A lower bound worked in full for triplet CCO with C1–C2–O at 120°, (4e, 4o)

The model geometry, chosen for the triplet, is linear, with these bond lengths in Å: C1–C2 1.36; C2–O 1.16. From there the angle C1–C2–O is set to 120°. H is the Coulomb Hamiltonian of 4 electrons in the 4 natural orbitals of a ³A″ CASSCF/STO-3G solution, with 8 inner orbitals (8 a′) kept full.

Orbitals (Cs labels; main atomic weights):
1 (a″): π(C2–O); O 2p 52%, C2 2p 40%
2 (a″): mixed π; C1 2p 73%, O 2p 24%
3 (a′): mixed; O 2p 36%, C2 2p 33%, C1 2p 25%
4 (a″): π*(C1–C2, C2–O); C2 2p 56%, O 2p 24%

With E_pq = Σ_σ a†_pσ a_qσ, and leaving out the constant energy of the nuclei and inner orbitals, H = Σ h_pq E_pq + ½ Σ (pq|rs)(E_pq E_rs − δ_qr E_ps). The integrals below, rounded to whole millihartrees (mEh), define this finite model, whose lower bounds say nothing about the continuum. Those not related to them by permutation symmetry are zero.
h₁₁ = −1890, h₂₂ = −1399, h₃₃ = −1610, h₄₄ = −1311, h₁₂ = −133, h₁₄ = −22, h₂₄ = −191
(11|11) = 552, (22|22) = 515, (33|33) = 488, (44|44) = 514, (11|22) = 390, (11|33) = 463, (11|44) = 501, (22|33) = 399, (22|44) = 415, (33|44) = 457
(12|12) = 107, (13|13) = 16, (14|14) = 131, (23|23) = 13, (24|24) = 116, (34|34) = 20
(11|12) = 92, (11|14) = 18, (11|24) = 105, (12|14) = 71, (12|22) = −35, (12|24) = 94, (12|33) = 34, (12|44) = 21, (13|23) = 1, (13|34) = −1, (14|22) = 37, (14|24) = 19, (14|44) = −42, (22|24) = −67, (23|34) = 4, (24|33) = 44, (24|44) = 49

Enclose its lowest triplet energy E by a trial state and a certificate short enough to check.

Energy bounds are rounded outwards (lower ones down, upper ones up), and floors on eigenvalues and the certificate's constant are rounded down. Gaps come from the printed energies.

The determinant Φ with occupations |2110⟩ and parallel open spins has E₀ = 2h₁₁ + h₂₂ + h₃₃ + (11|11) + 2(11|22) + 2(11|33) + (22|33) − (12|12) − (13|13) − (23|23) = −4268. These orthogonal functions have its spin:
E₂₁E₄₂Φ, with squared norm 2 and coupling to Φ −h₁₄ − (11|14) + 2(12|24) + (13|34) − (14|22) = 154
E₄₁²Φ/2, with coupling to Φ (14|14) = 131, lies −2h₁₁ + 2h₄₄ − (11|11) + (44|44) − 2(11|22) − 2(11|33) + 2(22|44) + 2(33|44) + (12|12) + (13|13) − (24|24) − (34|34) = 1145 above it
E₂₁E₄₁Φ, with coupling to Φ (12|14) = 71
E₄₃E₃₁Φ, with squared norm 2 and coupling to Φ h₁₄ + (11|14) + (13|34) + (14|22) = 32
On Φ and these, H − E₀ has the lower triangle [0; 154, 1264; 131, −67, 1145; 71, 246, −165, 1000; 32, −12, −119, 18, 916]. The coefficients 1, −0.11, −0.13, −0.06, −0.05 give E ≤ −4268 − 41.9391/1.0497 ≤ −4307.95. Full CI, which is numerically exact, gives E ≤ −4311.019, so the correlation energy E₀ − E is 43.019 mEh.

On 4 electrons, H is a sum over pairs of K = (h + h′)/3 + v, where h and h′ act on the pair's two electrons and v is their repulsion. A triplet has on average 2 singlet and 4 triplet pairs. Each costs at least K's lowest eigenvalue for its spin (the D condition). The normalized pair 11 has 2×(−1890)/3 + 552 = −708.0, and 12 has (−1890 − 1399)/3 + 390 ± 107. Here are K's blocks, as rounded lower triangles, each with a floor on its eigenvalues that was proved by exact elimination.
Singlet 11, 12, 14, 22, 24, 33, 44: [−708.0; 67.4, −599.3; 15.1, 112.3, −435.0; 107.0, −112.2, 132.9, −417.7; 100.4, 123.7, −4.3, −184.8, −372.3; 16.0, 1.4, −1.4, 13.0, 5.7, −585.3; 131.0, 26.9, −69.8, 116.0, −20.7, 20.0, −360.0] ≥ −842.6
Singlet 13, 23, 34: [−687.7; −9.3, −591.0; −8.3, −15.7, −496.7] ≥ −689.1
Triplet 12, 14, 24: [−813.3; −29.7, −697.0; 64.3, −42.3, −604.3] ≥ −833.9
Triplet 13, 23, 34: [−719.7; −11.3, −617.0; 6.3, 23.7, −536.7] ≥ −721.4
So E ≥ −2×842.6 − 4×833.9 = −5020.8, a gap of 1650% of the correlation energy.

Holes give the Q condition. The full shell has the Fock elements F₁₁ = −1890 + 552 + 2×390 − 107 + 2×463 − 16 + 2×501 − 131 = 1116, F₂₂ = −1399 + 515 + 2×390 − 107 + 2×399 − 13 + 2×415 − 116 = 1288, F₃₃ = −1610 + 488 + 2×463 − 16 + 2×399 − 13 + 2×457 − 20 = 1467, F₄₄ = −1311 + 514 + 2×501 − 131 + 2×415 − 116 + 2×457 − 20 = 1682, F₁₂ = 14, F₁₄ = −65 and F₂₄ = 14, and the energy tr(h + F) = −657. Its 4 holes have −F for h and the same repulsion, and form 2 singlet and 4 triplet pairs.
Singlet 11, 12, 14, 22, 24, 33, 44: [−192.0; 123.5, −304.3; 56.1, 171.3, −300.7; 107.0, −56.1, 132.9, −343.7; 100.4, 152.7, 35.3, −101.4, −459.0; 16.0, 1.4, −1.4, 13.0, 5.7, −490.0; 131.0, 26.9, −28.8, 116.0, 62.7, 20.0, −607.3] ≥ −716.7
Singlet 13, 23, 34: [−382.0; 30.3, −506.3; 20.7, 43.3, −572.7] ≥ −594.2
Triplet 12, 14, 24: [−518.3; 29.3, −562.7; 35.3, −2.7, −691.0] ≥ −698.5
Triplet 13, 23, 34: [−414.0; 28.3, −532.3; −22.7, −35.3, −612.7] ≥ −626.7
So E ≥ −657 − 2×716.7 − 4×698.5 = −4884.4, a gap of 1333%.

Subtracting squares first does better. Let γ_pq = ⟨E_pq⟩ and Γ_pq,rs = Σ_στ ⟨a†_pσ a†_qτ a_sτ a_rσ⟩ = Γ_qp,sr = Γ_rs,pq in a real state, so that ⟨H⟩ = Σ h_pq γ_pq + ½ Σ (pr|qs) Γ_pq,rs. ‖B‖² is ⟨B†B⟩ summed over any spin components, and P†_pq = a†_p↑a†_q↓ + a†_q↑a†_p↓ (one term if p = q).
s₁ = ‖P†₁₄ + 0.84P†₁₂ + 0.48P†₁₁ + 0.28P†₂₄‖² = 3.7984 − 1.936γ₁₁ − 0.784γ₂₂ − 1.0784γ₄₄ − 1.3664γ₁₂ − 1.4304γ₁₄ − 1.68γ₂₄ + 0.1152Γ₁₁,₁₁ + 0.7056Γ₁₂,₁₂ + 0.7056Γ₁₂,₂₁ + Γ₁₄,₁₄ + Γ₁₄,₄₁ + 0.0784Γ₂₄,₂₄ + 0.0784Γ₂₄,₄₂ + 0.8064Γ₁₁,₁₂ + 0.96Γ₁₁,₁₄ + 0.2688Γ₁₁,₂₄ + 1.68Γ₁₂,₁₄ + 0.4704Γ₁₂,₂₄ + 1.68Γ₁₂,₄₁ + 0.4704Γ₁₂,₄₂ + 0.56Γ₁₄,₂₄ + 0.56Γ₁₄,₄₂
s₂ = ‖P†₁₁ + 0.58P†₂₂ + 0.19P†₄₄ + 0.07P†₂₄‖² = 1.3823 − γ₁₁ − 0.3413γ₂₂ − 0.041γ₄₄ − 0.1078γ₂₄ + 0.5Γ₁₁,₁₁ + 0.1682Γ₂₂,₂₂ + 0.0049Γ₂₄,₂₄ + 0.0049Γ₂₄,₄₂ + 0.01805Γ₄₄,₄₄ + 0.58Γ₁₁,₂₂ + 0.14Γ₁₁,₂₄ + 0.19Γ₁₁,₄₄ + 0.0812Γ₂₂,₂₄ + 0.1102Γ₂₂,₄₄ + 0.0266Γ₂₄,₄₄
s₃ = ‖E₁₂ + 0.59E₂₄ + 0.28E₄₂ + 0.14E₂₁‖² = 0.0196γ₁₁ + 1.0784γ₂₂ + 0.3481γ₄₄ + 0.1652γ₁₄ + 1.0196Γ₁₂,₂₁ + 0.4265Γ₂₄,₄₂ + 0.28Γ₁₁,₂₂ + 0.7252Γ₁₂,₂₄ + 1.2584Γ₁₄,₂₂ + 0.3304Γ₂₂,₄₄
s₄ = ‖P†₁₃‖² = 2 − γ₁₁ − γ₃₃ + Γ₁₃,₁₃ + Γ₁₃,₃₁
s₅ = ‖P†₂₂ − 0.4P†₁₂ − 0.13P†₂₄‖² = 1.3538 − 0.16γ₁₁ − 1.1769γ₂₂ − 0.0169γ₄₄ + 0.8γ₁₂ − 0.104γ₁₄ + 0.26γ₂₄ + 0.16Γ₁₂,₁₂ + 0.16Γ₁₂,₂₁ + 0.5Γ₂₂,₂₂ + 0.0169Γ₂₄,₂₄ + 0.0169Γ₂₄,₄₂ − 0.8Γ₁₂,₂₂ + 0.104Γ₁₂,₂₄ + 0.104Γ₁₂,₄₂ − 0.26Γ₂₂,₂₄
s₆ = ‖P†₁₁ + 0.23P†₁₂ + 0.19P†₄₄ + 0.15P†₂₄‖² = 1.1869 − 1.0529γ₁₁ − 0.0754γ₂₂ − 0.0586γ₄₄ − 0.46γ₁₂ − 0.069γ₁₄ − 0.057γ₂₄ + 0.5Γ₁₁,₁₁ + 0.0529Γ₁₂,₁₂ + 0.0529Γ₁₂,₂₁ + 0.0225Γ₂₄,₂₄ + 0.0225Γ₂₄,₄₂ + 0.01805Γ₄₄,₄₄ + 0.46Γ₁₁,₁₂ + 0.3Γ₁₁,₂₄ + 0.19Γ₁₁,₄₄ + 0.069Γ₁₂,₂₄ + 0.069Γ₁₂,₄₂ + 0.0874Γ₁₂,₄₄ + 0.057Γ₂₄,₄₄
s₇ = ‖−0.98E₃₃ − 0.51E₁₄ − 0.1E₄₁ + 1‖² = 1 + 0.01γ₁₁ − 0.9996γ₃₃ + 0.2601γ₄₄ − 1.22γ₁₄ + 0.2701Γ₁₄,₄₁ + 0.9604Γ₃₃,₃₃ + 0.102Γ₁₁,₄₄ + 1.1956Γ₁₃,₄₃
s₈ = ‖E₁₄ + 0.6E₂₄ + 0.26E₂₁ + 0.21E₄₁‖² = 0.1117γ₁₁ + 1.36γ₄₄ + 0.312γ₁₄ + 0.0676Γ₁₂,₂₁ + 1.0441Γ₁₄,₄₁ + 0.36Γ₂₄,₄₂ + 0.52Γ₁₁,₂₄ + 0.42Γ₁₁,₄₄ + 0.312Γ₁₂,₂₄ + 0.1092Γ₁₂,₄₁ + 0.252Γ₁₂,₄₄ + 1.2Γ₁₄,₄₂
s₉ = ‖P†₃₃ + 0.3P†₁₁‖² = 1.09 − 0.09γ₁₁ − γ₃₃ + 0.045Γ₁₁,₁₁ + 0.5Γ₃₃,₃₃ + 0.3Γ₁₁,₃₃

In ⟨H⟩ − 91s₁ − 139.4s₂ − 72s₃ − 81.4s₄ − 119.6s₅ − 85s₆ − 29s₇ − 94s₈ − 36.6s₉, these coefficients change:
constant: −3.7984×91 − 1.3823×139.4 − 2×81.4 − 1.3538×119.6 − 1.1869×85 − 29 − 1.09×36.6 ≥ −1032.85
γ₁₁: −1890 + 1.936×91 + 139.4 − 0.0196×72 + 81.4 + 0.16×119.6 + 1.0529×85 − 0.01×29 − 0.1117×94 + 0.09×36.6 ≈ −1393.3
γ₂₂: −1399 + 0.784×91 + 0.3413×139.4 − 1.0784×72 + 1.1769×119.6 + 0.0754×85 ≈ −1210.56
γ₃₃: −1610 + 81.4 + 0.9996×29 + 36.6 ≈ −1463.01
γ₄₄: −1311 + 1.0784×91 + 0.041×139.4 − 0.3481×72 + 0.0169×119.6 + 0.0586×85 − 0.2601×29 − 1.36×94 ≈ −1360.59
γ₁₂: −266 + 1.3664×91 − 0.8×119.6 + 0.46×85 ≈ −198.24
γ₁₄: −44 + 1.4304×91 − 0.1652×72 + 0.104×119.6 + 0.069×85 + 1.22×29 − 0.312×94 ≈ 98.63
γ₂₄: −382 + 1.68×91 + 0.1078×139.4 − 0.26×119.6 + 0.057×85 ≈ −240.34
Γ₁₁,₁₁: 276 − 0.1152×91 − 0.5×139.4 − 0.5×85 − 0.045×36.6 ≈ 151.67
Γ₁₂,₁₂: 390 − 0.7056×91 − 0.16×119.6 − 0.0529×85 ≈ 302.16
Γ₁₂,₂₁: 107 − 0.7056×91 − 1.0196×72 − 0.16×119.6 − 0.0529×85 − 0.0676×94 ≈ −60.61
Γ₁₃,₁₃: 463 − 81.4 = 381.6
Γ₁₃,₃₁: 16 − 81.4 = −65.4
Γ₁₄,₁₄: 501 − 91 = 410
Γ₁₄,₄₁: 131 − 91 − 0.2701×29 − 1.0441×94 ≈ −65.98
Γ₂₂,₂₂: 257.5 − 0.1682×139.4 − 0.5×119.6 ≈ 174.25
Γ₂₄,₂₄: 415 − 0.0784×91 − 0.0049×139.4 − 0.0169×119.6 − 0.0225×85 ≈ 403.25
Γ₂₄,₄₂: 116 − 0.0784×91 − 0.0049×139.4 − 0.4265×72 − 0.0169×119.6 − 0.0225×85 − 0.36×94 ≈ 39.7
Γ₃₃,₃₃: 244 − 0.9604×29 − 0.5×36.6 ≈ 197.85
Γ₄₄,₄₄: 257 − 0.01805×139.4 − 0.01805×85 ≈ 252.95
Γ₁₁,₁₂: 184 − 0.8064×91 − 0.46×85 ≈ 71.52
Γ₁₁,₁₄: 36 − 0.96×91 = −51.36
Γ₁₁,₂₂: 107 − 0.58×139.4 − 0.28×72 ≈ 5.99
Γ₁₁,₂₄: 142 − 0.2688×91 − 0.14×139.4 − 0.3×85 − 0.52×94 ≈ 23.64
Γ₁₁,₃₃: 16 − 0.3×36.6 = 5.02
Γ₁₁,₄₄: 131 − 0.19×139.4 − 0.19×85 − 0.102×29 − 0.42×94 ≈ 45.93
Γ₁₂,₁₄: 210 − 1.68×91 = 57.12
Γ₁₂,₂₂: −70 + 0.8×119.6 = 25.68
Γ₁₂,₂₄: 188 − 0.4704×91 − 0.7252×72 − 0.104×119.6 − 0.069×85 − 0.312×94 ≈ 45.35
Γ₁₂,₄₁: 142 − 1.68×91 − 0.1092×94 ≈ −21.14
Γ₁₂,₄₂: 74 − 0.4704×91 − 0.104×119.6 − 0.069×85 ≈ 12.89
Γ₁₂,₄₄: 38 − 0.0874×85 − 0.252×94 ≈ 6.88
Γ₁₃,₄₃: −1.1956×29 ≈ −34.67
Γ₁₄,₂₂: 188 − 1.2584×72 ≈ 97.4
Γ₁₄,₂₄: 42 − 0.56×91 = −8.96
Γ₁₄,₄₂: 38 − 0.56×91 − 1.2×94 = −125.76
Γ₂₂,₂₄: −134 − 0.0812×139.4 + 0.26×119.6 ≈ −114.22
Γ₂₂,₄₄: 116 − 0.1102×139.4 − 0.3304×72 ≈ 76.85
Γ₂₄,₄₄: 98 − 0.0266×139.4 − 0.057×85 ≈ 89.45
Sharing each, unrounded, among its equal moments gives new integrals, and a new K.
Singlet 11, 12, 14, 22, 24, 33, 44: [−625.53; 3.85, −626.40; −13.07, −22.07, −573.94; 5.99, −28.57, 68.87, −458.53; 16.72, 45.56, −100.40, −137.42, −414.10; 5.02, 1.41, −1.41, 13.00, 5.66, −579.64; 45.93, 4.87, −36.15, 76.85, 6.60, 20.00, −401.16] ≥ −636.01
Singlet 13, 23, 34: [−635.90; 1.96, −479.19; −1.90, 7.94, −464.20] ≥ −635.96
Triplet 12, 14, 24: [−505.19; −0.92, −441.99; −0.21, 25.36, −493.50] ≥ −505.22
Triplet 13, 23, 34: [−505.10; −0.04, −505.19; −0.10, 0.06, −504.20] ≥ −505.21
So E ≥ −1032.85 − 2×636.01 − 4×505.22 = −4325.75, a gap of 34%, and with the short trial state −4325.75 ≤ E ≤ −4307.95.

What each square buys, with the weights optimized afresh each time:
square | E ≥ with those up to it | E ≥ with all but it
s₁ | −4722 | −4487.9
s₂ | −4539 | −4394.9
s₃ | −4481.6 | −4453.9
s₄ | −4442.2 | −4433.6
s₅ | −4373.1 | −4435.5
s₆ | −4364.5 | −4356.0
s₇ | −4353.6 | −4344.5
s₈ | −4335.8 | −4353.6
s₉ | −4325.0 | −4335.8

A semidefinite program over all squares of aa, a†a† and a†a (DQG) certifies −4316.26 (a gap of 12%, in 0.04 s). Adding T1 and T2′, the sums of two squares of cubic operators whose three-electron terms cancel, gives −4311.020 (within 0.002 mEh).